The ground-state spin of spins 5/2 on a heptagonal prism

All 14 sites have spin s = 5/2. H = Σ J Sᵢ·Sⱼ over 21 bonds:
J = 3 on 1–8, 2–9, 3–10, 4–11, 5–12, 6–13, 7–14
J = 1 on 1–2, 1–7, 2–3, 3–4, 4–5, 5–6, 6–7, 8–9, 8–14, 9–10, 10–11, 11–12, 12–13, 13–14
Without diagonalizing, which total spin from 0 to 35 has the least energy E(S)? M is the total Sᶻ.

Bounds are rounded outwards (lower ones down, upper ones up). Differences and the percentage come from the printed bounds.

Lieb–Mattis fails on the loop 1–2–3–4–5–6–7–1, with its 7 antiferromagnetic bonds. A best collinear state turns 2, 4, 6, 7, 8, 10, 12 down and frustrates 6–7, 13–14, for an energy −218.75 + 2×12.5 = −193.75 and |M| = 0. A matrix-product state certifies E(0) ≤ −242.71. Any sector with a lower bound above that is out.

Split H − 8M into solvable pieces and their symmetry images, whose minima add up to a lower bound. S(A) sums the spins on the sites A, and a ⊗ b → c gives the sizes of two spins and of their sum. M′ is a piece's own M:
  S₁·S₈ − 2M′ is least at 5/2 ⊗ 5/2 → 1: −7.75 − 2×1 = −9.75; likewise S₂·S₉, S₃·S₁₀, S₄·S₁₁, S₅·S₁₂, S₆·S₁₃ and S₇·S₁₄
  S(1,9)·S(2,8) − 3M′ is least at 5 ⊗ 5 → 2: −27 − 3×2 = −33 [7 images]
Bonds in several pieces get their full J: 3×1 = 3 on 1–8 (and bonds equivalent by symmetry). The pieces' fields total 2×3 + 2 = 8 on every site. The sum is −7×9.75 − 7×33 = −299.25, so at M = S, E(S) ≥ −299.25 + 8S. That reaches −242.71 at S ≈ 7.07, and excludes S ≥ 8.

A moment bound minimizes ⟨H⟩ requiring only ⟨O†O⟩ ≥ 0 for spin polynomials O of a given degree (at degree 3, scalars and vectors on connected sites), and that S² acts as S(S+1) in the moments used. Optimality adds two facts about a sector's lowest state: ⟨[H, Sᵢ·Sⱼ×Sₖ]⟩ = 0, and ⟨[O, [H, O]]⟩ ≥ 0 for O = Σ c Sᵢ·Sⱼ. Certified bounds on E(S) (costs are for S = 0), with a dash where one wasn't run:
S | multiplets | degree 1 (7 moments, <0.1 s) ≥ | degree 2 (194, 0.2 s) ≥ | + optimality (194, 0.3 s) ≥ | + degree 3 (725, 1 s) ≥ | trial ≤
0 | 5.6×10⁷ | −294.12 | −244.71 | −244.39 | −243.02 | −242.71
1 | 1.7×10⁸ | −293.42 | −243.96 | −243.64 | −242.31 | −241.45
2 | 2.6×10⁸ | −292.02 | −242.49 | – | – | –
3 | 3.4×10⁸ | −289.92 | −240.26 | – | – | –
4 | 4.0×10⁸ | −287.12 | −237.27 | – | – | –
5 | 4.4×10⁸ | −283.62 | −233.52 | – | – | –
6 | 4.5×10⁸ | −279.42 | −229.01 | – | – | –
7 | 4.4×10⁸ | −274.52 | −223.74 | – | – | –
The spins not listed are already excluded.

Degree 1 removes none; degree 2 removes S = 2 to 7; optimality removes none; degree 3 removes S = 1. E(0) is enclosed to 0.31 (0.13% of 242.71). So the ground state has S = 0, as the collinear state suggests. The lowest level of another spin lies between −242.49 + 242.71 = 0.22 and −241.45 + 243.02 = 1.57 higher.

Uncertified, symmetrized ⟨Sᵢ·Sⱼ⟩ at S = 0 in the last relaxation (trial state in brackets), for one bond of each symmetry class: −5.63 (−5.61) on 1–2, −7.82 (−7.82) on 1–8.